Lowest subband of a wire with a stepped section with 200 meV barriers

In this cross-section the outer rectangles reach to infinity. The inner columns are 5, 3 and 3 nm wide, and the inner rows, from the top, 8 and 6 nm high.

  1    2    3    4    5
  6    7   [8]  [9]  10
 11  [12] [13]  14   15
 16   17   18   19   20

Brackets mark the well material, with V = 0 and effective mass m = 0.1. Elsewhere V = 200 meV and m = 0.1. Bound the lowest level E of −∇·c∇ + V in the plane, where c = (38.1/m) meV·nm². Where is the coarse lower bound's slack?

Bounds are rounded outwards (lower ones down, upper ones up). Gaps come from the printed bounds.

In meV and nm, c = 381.0 throughout. Motion along any one column or row costs at least that line's one-dimensional lowest level ε.

line | well widths | ε ≥
column 1, 6, 11, 16 | no well | 200
column 2, 7, 12, 17 | 6 nm | 47.6
column 3, 8, 13, 18 | 14 nm | 13.3
column 4, 9, 14, 19 | 8 nm | 32
column 5, 10, 15, 20 | no well | 200
row 1, 2, 3, 4, 5 | no well | 200
row 6, 7, 8, 9, 10 | 6 nm | 47.6
row 11, 12, 13, 14, 15 | 8 nm | 32
row 16, 17, 18, 19, 20 | no well | 200

With ε as the potential along the other axis, and c throughout, the adiabatic bound is E ≥ 48.4 by columns and 53.3 by rows. Hard walls around a 6×8 nm rectangle give E ≤ 381.0×25π²/576 ≤ 163.3, already a bound state.

Hersch's method gives each shared border its own number p, and adds p∫ψ² over that border to the energy on one side and −p∫ψ² on the other, which changes nothing in total. Each rectangle then separates into intervals with these Robin coefficients at their ends (c∂ψ/∂n + pψ = 0), and E is at least the lowest rectangle's level. The table gives each interval's two coefficients and its ground state, with rounded constants and coordinates measured within the rectangle, and adds up the exact levels, each rounded down.

rectangle | x ends: ground state | y ends: ground state | level ≥
1 | (open, −210): exp(0.551x) | (−85, open): exp(−0.223y) | 200 − 115.8 − 19.0 = 65.2
2 | (210, −205): sinh(0.538x + 2.2) | (−95, open): exp(−0.249y) | 200 − 110.3 − 23.7 = 66.0
3 | (205, −20): sin(0.297x + 0.50) | (−255, open): exp(−0.669y) | 200 + 33.6 − 170.7 = 62.9
4 | (20, 150): cos(0.338x − 0.15) | (−260, open): exp(−0.682y) | 200 + 43.6 − 177.5 = 66.1
5 | (−150, open): exp(−0.394x) | (−170, open): exp(−0.446y) | 200 − 59.1 − 75.9 = 65.0
6 | (open, −140): exp(0.367x) | (−180, 85): cosh(0.473(8−y) + 0.51) | 200 − 51.5 − 85.2 = 63.3
7 | (140, −185): cosh(0.487x + 0.98) | (−135, 95): cosh(0.355(8−y) + 0.87) | 200 − 90.3 − 48.0 = 61.7
8 | (185, 25): cos(0.367x − 0.92) | (0, 255): cos(0.166y) | 51.2 + 10.4 = 61.6
9 | (−25, 245): sin(0.305(3−x) + 0.44) | (110, 260): sin(0.257(8−y) + 0.36) | 35.5 + 25.1 = 60.6
10 | (−245, open): exp(−0.643x) | (135, 170): sin(0.251(8−y) + 0.51) | 200 − 157.6 + 24.0 = 66.4
11 | (open, −255): exp(0.669x) | (155, 180): cos(0.316y − 0.91) | 200 − 170.7 + 37.9 = 67.2
12 | (255, −5): sin(0.235x + 0.34) | (250, 135): sin(0.324y + 0.46) | 21.1 + 39.9 = 61.0
13 | (5, 200): sin(0.343(3−x) + 0.58) | (245, 0): cos(0.209(6−y)) | 44.8 + 16.6 = 61.4
14 | (−200, 185): cosh(0.527(3−x) + 1.6) | (140, −110): sinh(0.286y + 1.0) | 200 − 105.8 − 31.3 = 62.9
15 | (−185, open): exp(−0.486x) | (115, −135): cosh(0.355y + 1.3) | 200 − 89.9 − 48.1 = 62.0
16 | (open, −170): exp(0.446x) | (open, −155): exp(0.407y) | 200 − 75.9 − 63.1 = 61.0
17 | (170, 35): sin(0.271x + 0.55) | (open, −250): exp(0.656y) | 200 + 27.8 − 164.1 = 63.7
18 | (−35, 180): sin(0.245(3−x) + 0.48) | (open, −245): exp(0.643y) | 200 + 22.7 − 157.6 = 65.1
19 | (−180, 195): sinh(0.470(3−x) + 1.6) | (open, −140): exp(0.367y) | 200 − 84.2 − 51.5 = 64.3
20 | (−195, open): exp(−0.512x) | (open, −115): exp(0.302y) | 200 − 99.9 − 34.8 = 65.3

Hence E ≥ 60.6, set by rectangle 9. Subdividing tightens this. Each row below uses the optimal p on its grid for the lower bound, and Rayleigh–Ritz with piecewise biquadratic functions for the upper one. Those end in exponential tails.

parts per inner side | per open side | numbers p | lower | upper | gap/upper | time
1 | 1 | 31 | 61.53 | 65.16 | 5.6% | 9 ms
2 | 2 | 142 | 63.05 | 64.39 | 2.1% | 30 ms
4 | 4 | 604 | 63.88 | 64.26 | 0.59% | 70 ms
8 | 8 | 2488 | 64.143 | 64.239 | 0.15% | 0.4 s
16 | 17 | 10676 | 64.212 | 64.237 | 0.039% | 2.1 s

Against 64.237, the adiabatic 53.3 is 17% too low, Hersch's 60.6 is 5.7% too low, and the hard-wall value is 2.54 times as high.

With undivided rectangles, the best p makes all 20 levels equal, and their Lagrange multipliers act as probabilities. On the best trial state the 20 inequalities have a total slack of 64.237 − 61.53 ≈ 2.7. The shares, uncertified, are:

rectangle | multiplier | trial probability | slack
12 | 26.6% | 25.2% | 9.8%
8 | 24.6% | 24.7% | 23.6%
13 | 19.4% | 20.0% | 21.7%
9 | 18.8% | 18.0% | 7.3%
7 | 3.9% | 4.7% | 26.2%
14 | 2.4% | 3.0% | 8.2%
10 | 1.4% | 1.4% | 0.5%
17 | 0.9% | 0.8% | 0.4%
11 | 0.7% | 0.7% | 0.3%
2 | <0.1% | 0.1% | 0.5%
the other ten together | 1.3% | 1.4% | 1.5%